The vertical doublet–quartet gap of BSi, by partitioning

BSi has a bond of 1.91 Å, with z pointing from B to Si. Ĥ is the Coulomb Hamiltonian of 7 electrons (12 more are frozen) in 8 orbitals: 5σ² 6σ² 7σ¹ 2π² of Hartree–Fock (ROHF) in cc-pVTZ, and the 3 virtual combinations closest to the STO-3G space. Its rounded integrals define a finite-basis problem, not the continuum one. Energies are in mEh, with totals counted from E(ROHF) = −313.473 Eh. The spin-averaged Fock levels are 5σ −673 (56% on Si), 6σ −406 (77% on Si), 7σ −156 (90% on B), 2π −144, 3π 228 and 8σ 543 (57% on Si). Percentages are uncertified weights of orbitals on atoms and, below, of vectors in excitations i → a of the ROHF determinant (only the largest are listed). The active orbitals are then relaxed to minimize the mean energy of the two states below (CASSCF), and keep their names.

Bound G = E(quartet) − E(doublet) between the lowest states of each spin in these orbitals (labels in C₂v), from growing sets of perturbatively selected configurations. Bounds are rounded outwards. Widths are taken from the printed bounds; other table entries, intermediate steps and diagnostics use unrounded values.

As an exception, the bounds on G come from the printed bounds on the two energies. The Ritz bound U is rounded up.

Each set starts from the heaviest configuration in its spin's lowest state, as found by an untimed diagonalization. The kept configurations give a Ritz bound U, with residual r. Replacing Ĥ's block among the others by anything smaller gives a lower bound, as a small Schur complement. Two choices are a flat floor q, and a scaled diagonal U + κ(D − U), with D each configuration's mean energy. The best q and κ are found from that whole block, and proved by Cholesky factorizations. For small r, the scaled bound is usually about U − e₂/κ, where e₂ = Σr²/(D − U) is the second-order correction.

The doublet (588 ²B₂ states) starts from 7σ → 2π. Left outside is a state that is 78% 2π → 7σ, too low for a useful κ. With a residual norm of 312.92 and q = 30, the flat bound is 86.01 − √(56.01² + 312.92²) ≈ −231.9.
kept | ms | U | ‖r‖ | q | flat bound | e₂ | κ | scaled bound | state that limits κ
1 | 31 | 142.1 | 313 | 30 | −231.9 | – | – | – | 78% 2π → 7σ
6 | 49 | 72.9 | 277 | 137 | −192.8 | 145 | 0.17 | −177.0 | 42% 6σ → 3π
16 | 63 | 23.0 | 212 | 151 | −154.8 | 55.8 | 0.34 | −107.1 | 34% 6σ² → 7σ 2π
51 | 62 | −9.2 | 149 | 151 | −193.1 | 20.7 | 0.41 | −70.6 | 49% 7σ → 3π
125 | 62 | −23.1 | 97.5 | 151 | −216.9 | 7.92 | 0.43 | −46.2 | 48% 7σ → 3π
266 | 110 | −30.0 | 42.7 | 165 | −152.7 | 1.21 | 0.48 | −32.9 | 55% 7σ → 3π
With 125 kept, the scaled bound is 15 under the uncertified −31.330, and the flat one 190. Plain U − e₂ is no bound: with 51 kept it gives −29.9, above that −31.330.

The quartet (352 ⁴A₂ states) starts from ROHF's occupations. Its largest second-order terms are 12.0 (2π² → 3π²), 10.4 (6σ 2π → 3π 8σ) and 9.31 (5σ 6σ → 2π 3π). With a residual norm of 221.47 and q = 52, the flat bound is 28.30 − √(23.70² + 221.47²) ≈ −194.5.
kept | ms | U | ‖r‖ | q | flat bound | e₂ | κ | scaled bound | state that limits κ
1 | 15 | 4.7 | 221 | 52 | −194.5 | 74.7 | 0.14 | −172.3 | 54% 6σ → 7σ
4 | 15 | −11.1 | 195 | 82 | −188.8 | 50.4 | 0.32 | −135.4 | 49% 6σ → 7σ
13 | 15 | −23.3 | 175 | 82 | −186.1 | 37.3 | 0.35 | −127.0 | 48% 6σ → 7σ
36 | 15 | −43.6 | 120 | 87 | −134.5 | 15.7 | 0.45 | −78.5 | 84% 2π → 3π
78 | 19 | −56.2 | 68.5 | 374 | −69.4 | 3.76 | 0.66 | −62.6 | 24% 6σ 7σ → 3π²
158 | 32 | −58.6 | 44.1 | 401 | −63.4 | 1.35 | 0.72 | −60.7 | 39% 5σ 6σ² → 7σ 3π²
With 78 kept, the scaled bound is 2.5 under the uncertified −60.055, and the flat one 9.3. Plain U − e₂ is no bound: with 36 kept it gives −59.3, above that −60.055. Ignoring the signs outside the kept 78, as Gershgorin's discs do, would cut κ from 0.66 to −0.05.

Factorizations show that no other symmetry of either spin in this space falls below its bound. Row by row, with the better lower bound, G lies in [−314.4, 236.6], [−208.3, 165.9], [−150.0, 83.8], [−69.3, 27.0], [−39.5, −10.0] and [−30.7, −25.7]. The last is [−0.84, −0.69] eV, with a width of 17% of the uncertified |G| = 28.72 mEh. In this space the quartet is lower, as row 5 is the first to show.

Varying B–Si, with new orbitals and about 45% kept:
B–Si | doublet | energy | quartet | energy | G
1.70 Å | ²B₁, 51% 7σ → 2π | [−21.4, −19.3] | ⁴A₂, 91% ROHF's occupations | [−38.1, −36.3] | [−18.8, −14.9]
1.91 Å | ²B₂, 56% 7σ → 2π | [−32.9, −30.0] | ⁴A₂, 89% ROHF's occupations | [−60.7, −58.6] | [−30.7, −25.7]
2.20 Å | ²A₂, 87% ROHF's occupations | [−17.6, −15.0] | ⁴A₂, 87% ROHF's occupations | [−48.0, −45.4] | [−33.0, −27.8]
2.60 Å | ²A₂, 83% ROHF's occupations | [12.7, 15.4] | ⁴A₂, 77% ROHF's occupations | [−15.3, −9.4] | [−30.7, −22.1]
3.10 Å | ²B₁, 45% 2π → 8σ | [−135.1, 41.7] | ⁴A₂, 69% ROHF's occupations | [−58.4, 24.1] | [−100.1, 159.2]